Casimir bounds for Cu₂Fe₂ as a triangle with a dangling site

Sites 1, 2 are Cu²⁺ (s = 1/2); sites 3, 4 are Fe³⁺ (s = 5/2). H = Σ J Sᵢ·Sⱼ over 4 bonds (model values, cm⁻¹):
J = 60 on 1–3, 2–3
J = 40 on 1–2
J = 20 on 3–4
Bound E₀, the lowest of its 144 energies, by splitting H into solvable pieces.

Bounds are rounded outwards (lower ones down, upper ones up). Gaps, the slack and its shares come from the printed numbers.

If H is a sum of pieces, E₀ is at least the sum of their lowest eigenvalues. S(A) sums the spins on the sites A, so S(A)² = Σ s(s+1) + 2Σ Sᵢ·Sⱼ. Two such spins of sizes a and b, coupled to c (written a ⊗ b → c), have S(A)·S(B) = [c(c+1) − a(a+1) − b(b+1)]/2. Images are under (1 2).

Minimizing each bond, E₀ ≥ −40×(1/2)×(1/2 + 1) − 2×60×(1/2)×(5/2 + 1) − 20×(5/2)×(5/2 + 1) = −415. That would need S₃·S(1,2,4) = −2×1.75 − 8.75 = −12.25, below its minimum −11.25.

A star is a site with some of its neighbours. A linear program shares the couplings among stars:
  20 S₃·S(1,2,4) ≥ −20×(5/2)×(7/2 + 1) = −225
  20 S₁·S(2,3) ≥ −20×(1/2)×(3 + 1) = −40; likewise S₂·S(1,3)
  20 S₃·S(1,2) ≥ −20×1×(5/2 + 1) = −70
Pairs in several pieces get their full J: 2×20 = 40 on 1–2; 3×20 = 60 on 1–3 (and pairs equivalent by symmetry). So E₀ ≥ −225 − 2×40 − 70 = −375. No weights do better: ⟨Sᵢ·Sⱼ⟩ = −0.25 on 1–2; −1.75 on 1–3, 2–3; −7.75 on 3–4 obeys all such inequalities at this energy. But it makes S(1,2,3)² = 10.25 + 2×(−0.25 − 2×1.75) = 2.75, below its minimum 3.75.

Adding triangles:
  20 S₃·S(1,2,4) ≥ −20×(5/2)×(7/2 + 1) = −225
  20 S(1,2,3)² ≥ 20×(3/2)×(5/2) = 75
Pairs in several pieces get their full J: 40 + 20 = 60 on 1–3. Subtract the squares' s(s+1) terms, 20×8.75 + 40×0.75 = 205. So E₀ ≥ −225 + 75 − 205 = −355.

Any state's mean energy bounds E₀ from above. A collinear state with 3 down frustrates 1–2 and gives −125 − 2×75 + 10 = −265. In a coupled state Sᵢ acts as gᵢS(A) (projection theorem), with g = 1 at first. Joining A to B adds the energy K times the product S(A)·S(B), where K = Σ J gᵢgⱼ over the bonds between them:
  Align S(1,2) to 1: g = 1/2, inner bonds 40×0.25 = 10.
  S(1,2) with S₃, 1 ⊗ 5/2 → 3/2: product (3.75 − 2 − 8.75)/2 = −3.5, K = 2×60×(1/2) = 60, energy −210; g scales by (2 − 3.5)/3.75 = −2/5 and 7/5.
  S(1,2,3) with S₄, 3/2 ⊗ 5/2 → 1: product (2 − 3.75 − 8.75)/2 = −5.25, K = 20×(7/5) = 28, energy −147.
So E₀ ≤ 10 − 210 − 147 = −347, with S = 1.

method | certified E₀ | relative gap to −350.22
4 bonds | ≥ −415.00 | 18%
+ 6 stars | ≥ −375.00 | 7.1%
+ 1 triangle | ≥ −355.00 | 1.4%
+ mixtures of S(A)², S(B)², S(A)·S(B) (<0.1 s) | ≥ −355.00 | 1.4%
SDP, ⟨O†O⟩ ≥ 0 for O linear in the spins (4 moments, <0.1 s) | ≥ −452.41 | 29%
SDP, O quadratic (11 moments, <0.1 s) | ≥ −350.45 | 0.066%
collinear | ≤ −265.00 | 24%
coupled | ≤ −347.00 | 0.92%
diagonalization (blocks ≤ 4, <0.1 s) | −350.23 to −350.22 | 0

Uncertified ⟨Sᵢ·Sⱼ⟩, averaged over images, in the ground state (coupled state in brackets): 0.25 (0.25) on 1–2, −1.73 (−1.75) on 1–3, −7.66 (−7.35) on 3–4. The last split's slack, −350.22 + 355 = 4.78, divides among its pieces by how far their means in that state (from unrounded correlations) exceed their minima:
piece | mean | minimum | share with images
20 S₃·S(1,2,4) | −222.18 | −225 | 59%
20 S(1,2,3)² | 76.96 | 75 | 41%

Diagonalization finds S = 1 for the ground state. It puts other total spins, led by 2, above −300.20, so at least 50.02 cm⁻¹ higher.